Two electrons on a sphere, between two solvable couplings

Two electrons on the surface of a sphere in ℝ³ have H = −½(∇₁² + ∇₂²) + V, with V = 10/r along the chord r, for unit radius. For a radius of 10 bohr the energy is E/100 hartree. E is the lowest level of symmetry ³P°, whose states are functions of r times z₁ − z₂.

Bounds are rounded outwards (lower ones down, upper ones up), and λ's fraction of the way between the solvable couplings is rounded down. Relative errors come from the printed numbers.

Write the state as f(r) times the free state with orbital momenta 0 and 1. On f, H = 1 + K + V, and means ⟨…⟩ have the weight r³ on [0, 2]. Here Krᵏ = ¼k(k + 4) rᵏ − k(k + 2) rᵏ⁻². With V = λ/r and ε = E − 1, f = Σcₖrᵏ needs k(k + 2)cₖ = λcₖ₋₁ + [¼(k − 2)(k + 2) − ε]cₖ₋₂, with c₀ = 1.

To end at degree 3 the series needs ε = 21/4, and then c₁ = (1/3)λ, c₂ = −21/32 + (1/24)λ², c₃ = −(191/1440)λ + (1/360)λ³ and c₄ = 63/1024 − (163/17280)λ² + (1/8640)λ⁴. The largest zero of c₄, λ² = 163/4 + √1129, λ ≈ 8.62268, gives the nodeless ground state f ≈ 1 + 2.874r + 2.442r² + 0.6371r³.

To end at degree 4 the series needs ε = 8, and then c₁ = (1/3)λ, c₂ = −1 + (1/24)λ², c₃ = −(13/60)λ + (1/360)λ³, c₄ = 5/24 − (17/960)λ² + (1/8640)λ⁴ and c₅ = (193/8400)λ − (73/100800)λ³ + (1/302400)λ⁵. The largest zero of c₅, λ² = 219/2 + √(20169/4), λ ≈ 13.4354, gives likewise f ≈ 1 + 4.478r + 6.521r² + 3.826r³ + 0.7831r⁴.

ε(λ) is concave, being a minimum of linear functions, and λ = 10 lies at least 0.28618 of the way from 8.62268 to 13.4354, so ε ≥ 21/4 + 0.28618 × 11/4 ≥ 6.0369. The two exact states, used as trial states, give the tangents 21/4 + 1.37732 × 0.57897 ≤ 6.0475 and 8 − 3.4354 × 0.56514 ≤ 6.0586, whose slopes are their means of 1/r.

At λ = 10 itself, take ε = 5.97, the best from a scan, and stop at degree 4, working with exact coefficients and rounding only for display:
f ≈ 1 + (10/3)r + 3.4204r² + 1.2314r³ + 0.089802r⁴
(K + V − 5.97)f ≈ 0.01142r³ + 0.1823r⁴.
Both are positive, so Barta gives ε ≥ 5.97.
With 6.33 and degree 3:
f ≈ 1 + (10/3)r + 3.3754r² + 1.1214r³
(K + V − 6.33)f ≈ −0.02625r² − 1.211r³.
Their signs differ everywhere, so the mean energy is lower and ε ≤ 6.33.

⟨Krᵏ⟩ = 0 and ⟨r⟩ = 8/5 give ⟨r²⟩ = 8/3, ⟨r³⟩ = 32/7, ⟨r⁴⟩ = 8, ⟨r⁵⟩ = 128/9, ⟨r⁶⟩ = 128/5, ⟨r⁷⟩ = 512/11 and ⟨r⁸⟩ = 256/3. So Barta's unrounded f has ⟨f²⟩ ≈ 529.59, mean 5.97 + 0.0740743 and variance 0.0002401. The series ends at degree 4 with one change of sign at λ ≈ 6.204, where the second level is therefore at least 8, and it rises with λ, so Temple subtracts 0.0002401/(8 − 6.0440743).

Against the estimate ε ≈ 6.04402355 from 14 powers:
method | ε | relative error
chord | ≥ 6.0369 | 0.12%
series of degree 4 | ≥ 5.97 | 1.2%
Temple | ≥ 6.043951 | 0.0012%
better tangent | ≤ 6.0475 | 0.058%
series of degree 3 | ≤ 6.33 | 4.7%
mean of Barta's f | ≤ 6.044075 | 0.00085%
Hence 7.043951 ≤ E ≤ 7.044075.